7 repelling beads joined by 8 springs

Classical beads a to g move in three dimensions. Each of the springs ab, bc, bd, bg, cd, de, df, fg has the energy r²/2, and each of the 21 pairs of beads adds 1/r, r being their distance. Springs can cross. Enclose the lowest energy E₀.

Bounds are rounded outwards (lower ones down, upper ones up), the best c down, and energies in other dimensions up. Gaps come from the printed bounds.

For any w > 0, 1/r ≥ m(w) − wr²/2 with m = (3/2)w^(1/3), and equality at w = 1/r³. Giving each pair a weight w leaves Σ m(w) plus a quadratic form in the positions, with the matrix Ω = L − L(w), where L is the springs' graph Laplacian and L(w) that of the weights. So Ω ⪰ 0 proves E₀ ≥ Σ m(w).

Equal weights. The degrees are 1, 4, 2, 4, 1, 2, 2, and det(λ − L) = λ(λ − 1)(λ² − 6λ + 7)(λ³ − 9λ² + 21λ − 11). Its lowest nonzero root, 0.7382, must cover the eigenvalue 7w of L(w), so w = 0.1054 (rounded down) and E₀ ≥ 14.87.

Paths. There are 8, 10, 3 pairs at graph distances D = 1, 2, 3. Try w = c/D³. By Cauchy–Schwarz a pair's r² is at most D times the sum of r² along a shortest path, so it loads each spring there by c/D², shared equally among such paths. The loads, divided by c, are
ab bd de: 1 + 3/4 + 2/9 = 1.9722
bg df: 1 + 3/4 + 1/9 = 1.8611
bc cd: 1 + 2/4 = 1.5
fg: 1 + 1/4 + 1/9 = 1.3611
Loads up to 1 keep Ω ⪰ 0, so c ≈ 0.5070. The unrounded c gives m ≈ 1.1961, 0.5981, 0.3987 and E₀ ≥ 16.74. Testing Ω directly allows c = 0.5858, for 17.57.

Free weights. E is convex in the Gram matrix of the beads, so its minimum in 6 dimensions is easy to find, and its unrounded distances give the best w, here rounded down.
pairs | D | r | w | m
ab de | 1 | 1.302 | 0.452 | 1.15116
bc cd | 1 | 1.123 | 0.706 | 1.33565
bd | 1 | 1.347 | 0.408 | 1.11253
bg df | 1 | 1.275 | 0.482 | 1.17609
fg | 1 | 1.105 | 0.741 | 1.35737
ac ce | 2 | 2.016 | 0.122 | 0.74395
ad be | 2 | 2.628 | 0.0551 | 0.57079
ag ef | 2 | 2.112 | 0.106 | 0.70989
bf dg | 2 | 1.764 | 0.182 | 0.85006
cf cg | 2 | 2.236 | 0.0894 | 0.67071
ae | 3 | 3.867 | 0.0172 | 0.38720
af eg | 3 | 2.955 | 0.0387 | 0.50737
Ω has the diagonal 0.209, 1.715, 0.165, 1.715, 0.209, 0.361, 0.361, and exact elimination finds only the positive pivots 0.209, 0.278, 0.09, 0.1, 0.002, 0.008. So E₀ ≥ 18.2884. Weights of 14 digits (<0.01 s) give 18.295943, and with the best of 150 descents in 3D,
18.295943 ≤ E₀ ≤ 18.295944.

Relative to the upper bound, the gap is 19% with equal weights, 8.5% with paths, 4.0% with the best c and under 0.0001% with free weights. The relaxed optimum spans 2 dimensions (numerically), with Σx² = 9.00, 4.11 along its principal axes. In a ground state the form ½ Σ Ω_ij x_i·x_j of the 14-digit weights can't exceed their gap, 1×10⁻⁶. Past its lowest 3, the eigenvalues of that Ω exceed 0.019, so the squared distances from a plane sum to at most 0.0002. In 1D the best found is 22.009.